Is there a gap in a qutrit chain with the moves 02 ↔ 11 and 12 ↔ 21?

Each site of an infinite chain has the states |0⟩, |1⟩, |2⟩, and H = Σhᵢ, where hᵢ acts on 2 consecutive sites as P₁ + P₂ + P₃, with orthogonal projectors on
P₁: 2|02⟩ + 3|11⟩
P₂: 2|12⟩ − |21⟩
P₃: the span of |10⟩, |20⟩
Bound Δ, the infimum of the positive spectrum over all finite defects and domain walls between zero-energy states.

All bounds are rounded outwards (lower ones down, upper ones up). The percentage width comes from the printed bounds, as does the percentage after “at least”, which is rounded down.

The moves conserve the count N(1) + 2N(2). Up to period 3, the repeating patterns on which no term acts are 0 and 2.

Upper bounds. H maps a finite defect in such patterns only to other shapes and positions of it, and any positive level among these is at least Δ (z is the Bloch phase per step, tried at ±1). A search of hundreds of defects for low levels gave these examples:
- …000 201 000… and …000 1101 000… form a closed class, which stays in place. On it 13H = [[30,6], [6,35]]. Here the lowest level is 2.
- …222 000… cannot move. On it H = 1.
- …222 1 222… only hops, in steps of 1. On it 5H = 5 − 2z − 2z⁻¹. At z = 1 this is 1/5.
- …000 222… reaches more than 1000 shapes. Keeping 3, 10, 40, 200, 1000 of them, always adding the narrowest neighbour (widths up to 3, 4, 5, 7, 8), and minimizing ⟨H²⟩/⟨H⟩, which ignores zero modes, gives Δ ≤ 0.153, 0.1378, 0.13664, 0.13649, 0.13649.

On 3 sites, h₁+h₂ splits the strings on which it acts into connected classes:
002 011: [[4,6], [6,9]]/13, eigenvalues 0, 1
010 (and 5 more with this spectrum): 1
012 021 102 111: [[52,−26,0,0], [−26,33,0,30], [0,0,85,30], [0,30,30,90]]/65, characteristic polynomial 845x⁴ − 3380x³ + 4353x² − 1946x + 144, eigenvalues 0.0914, 0.849, 1.15, 1.91
020 110 (and 1 more with this spectrum): [[17,6], [6,22]]/13, eigenvalues 1, 2
022 112 121 202 211: [[20,30,0,0,0], [30,97,−26,0,0], [0,−26,65,0,−26], [0,0,0,85,30], [0,0,−26,30,58]]/65, characteristic polynomial (x − 1)(4225x⁴ − 16900x³ + 20449x² − 7098x + 576), eigenvalues 0.117, 0.384, 1, 1.62, …
122 212 221: [[4,−2,0], [−2,5,−2], [0,−2,1]]/5, eigenvalues 0, 3/5, 7/5

Lower bounds. Let εₘ be the least nonzero level of m consecutive terms with open ends. Terms more than 1 apart commute, so their products are ≥ 0, and ‖h‖ ≤ 1. Squaring the block and adding its translates, as Knabe did, then gives Δ ≥ (mεₘ − 1)/(m − 1), which no length below makes positive. More flexibly, a semidefinite program makes Σᵢⱼhᵢhⱼ/(m − |i − j|) − γΣhᵢ/m + Y⊗1 − 1⊗Y ≥ 0 on the block, where Y acts on the excited states of m − 1 terms, within each class of strings that they connect. Over all translates Y cancels and only distant products are missing, so H² ≥ γH and Δ ≥ γ.
m | largest matrix | εₘ ≥ | in the class of | unknowns in Y | γ | seconds
2 | 5 | 0.0913 | 012 | 4 | fails (≈ −0.66) | 0.02
3 | 12 | 0.0913 | 0012 | 41 | 0.0901 | 0.08
4 | 30 | 0.0913 | 00012 | 249 | 0.1318 | 0.3
5 | 76 | 0.0913 | 000012 | 1549 | 0.13594 | 2
6 | 196 | 0.0913 | 0000012 | – | not run | 0.2

What mattered at m = 5. Each version of that inequality is limited by a worst block state (uncertified), whose products at distance 0, 1, … add up to about the best γ, in units of its energy. With Y = 0 it has ≈0, ≈0, ≈0, 50, 50% of its energy on successive terms, whereas Y forces equal shares.
version | % of its energy in the leading parts of h | products by distance | γ
Y = 0 | P₁: 80, P₃: 18, P₂: 2 | 1.000, −1.136, ≈0, ≈0, ≈0 | none
no products beyond distance 1 | P₂: 71, P₁: 29, the rest: <1 | 1.0000, −0.9619 | 0.0381
full | P₂: 61, P₁: 39, the rest: <1 | 1.000, −0.918, 0.050, 0.004, 0.0002 | 0.13594

So 0.13594 ≤ Δ ≤ 0.13649, a width of 0.40% of the upper bound. The level ε₆ ≤ 0.0914, with ≈0, ≈0, ≈0, ≈0, 50, 50% of its energy on successive terms, lies at least 32% below Δ: the ends put it inside the bulk gap.